The low levels of HeH₂³⁺ as a bent triatomic

Nuclei 1–3, of charges 1, 2, 1, are fixed in the xy plane with R₁₂ = 3, R₂₃ = 3 and an angle of 45° at 2, which the x axis bisects. An electron in ℝ³, at distances r₁, r₂, r₃ from them, has H = −½Δ − 1/r₁ − 2/r₂ − 1/r₃ in atomic units. Which levels lie below −0.91125, and in what order?

Bounds are rounded outwards (lower ones down, upper ones up). Gaps come from the printed bounds.

The point group C₂v makes the sites within {1,3} equivalent. Its 4 symmetry sectors are named here by a function that belongs to each, about the centroid, (s) being the invariant one. The second level of (s) is called 2(s). One s orbital on each of the 3 sites spans 2×(s) and (y), and the 9 p orbitals span 3×(s), 3×(y), 2×(z) and (yz).

The table gives the distances Rᵢⱼ and, from their unrounded values, the potential of the other charges Zⱼ and ⟨H⟩ (rounded up) in each nucleus's own 1s orbital.
site | to 1 | to 2 | to 3 | Σ Zⱼ/Rᵢⱼ | 1s energy
1 | 0 | 3 | 2.30 | 1.10 | −1.58
2 | 3 | 0 | 3 | 0.667 | −2.66

By Birman–Schwinger, the levels below −(1.35)²/2 are as many as the eigenvalues above 1.35 of Σ ZᵢPᵢₙ/n, where Zᵢ is site i's charge and Pᵢₙ projects on its shell n of Sturmians (hydrogen orbitals with exponent 1.35) in the inner product of −½Δ + 0.91125. Past shell N, replacing 1/n by 0 can only lower that count, and by 1/(N+1) only raise it. The larger count is finite once 4/(N+1) < 1.35, from N = 2 on. Interval arithmetic gives these numbers of levels in each sector, and of states in all:
N | (s) | (y) | (z) | others | states | time
2 | 2–7 | 0–5 | 0–2 | 0–1 | 2–15 | 9 ms
3 | 2–4 | 1–2 | 1–2 | 0 | 4–8 | 20 ms
4 | 2–4 | 1–2 | 1 | 0 | 4–7 | 20 ms
6 | 4 | 2 | 1 | 0 | 7 | 30 ms
So exactly 7 states, not counting spin, lie below −0.91125.

Moving the exponent from 1.35 until a count changes encloses each level E.
level | N=4 (90 ms) | N=8 (0.3 s) | N=15 (4.8 s) | functions | last gap/(−E)
1(s) | [−2.93, −2.33] | [−2.73, −2.60] | [−2.685, −2.658] | 1052 | 1%
2(s) | [−1.78, −1.63] | [−1.739, −1.715] | [−1.7313, −1.7268] | 1052 | 0.3%
3(s) | [−1.14, −0.87] | [−1.039, −1.006] | [−1.0251, −1.0187] | 1052 | 0.6%
4(s) | [−1.04, −0.83] | [−0.986, −0.948] | [−0.9737, −0.9651] | 1052 | 0.9%
1(y) | [−1.43, −1.26] | [−1.368, −1.347] | [−1.3610, −1.3571] | 988 | 0.3%
2(y) | [−1.07, −0.80] | [−1.00, −0.98] | [−0.9939, −0.9907] | 988 | 0.3%
1(z) | [−1.162, −1.095] | [−1.1432, −1.1378] | [−1.14186, −1.14127] | 868 | 0.05%
Of 14 pairs of levels in different sectors, these columns order 11, 13 and 14. N = 15 proves 1(s) < 2(s) < 1(y) < 1(z) < 3(s) < 2(y) < 4(s). For the ground level, the first table's −2.66 is a better ceiling.

The first excitation, to 2(s), costs between 0.928 and 0.959.

With all lengths times 2, N = 15 gives 1(s) in [−2.369, −2.285], 2(s) in [−1.1075, −1.0982], 1(y) in [−1.029, −1.014], 1(z) in [−0.8330, −0.8281], 3(s) in [−0.909, −0.893], 2(y) in [−0.8335, −0.8277] and 4(s) in [−0.782, −0.760]. So on the way 1(z) crosses 3(s).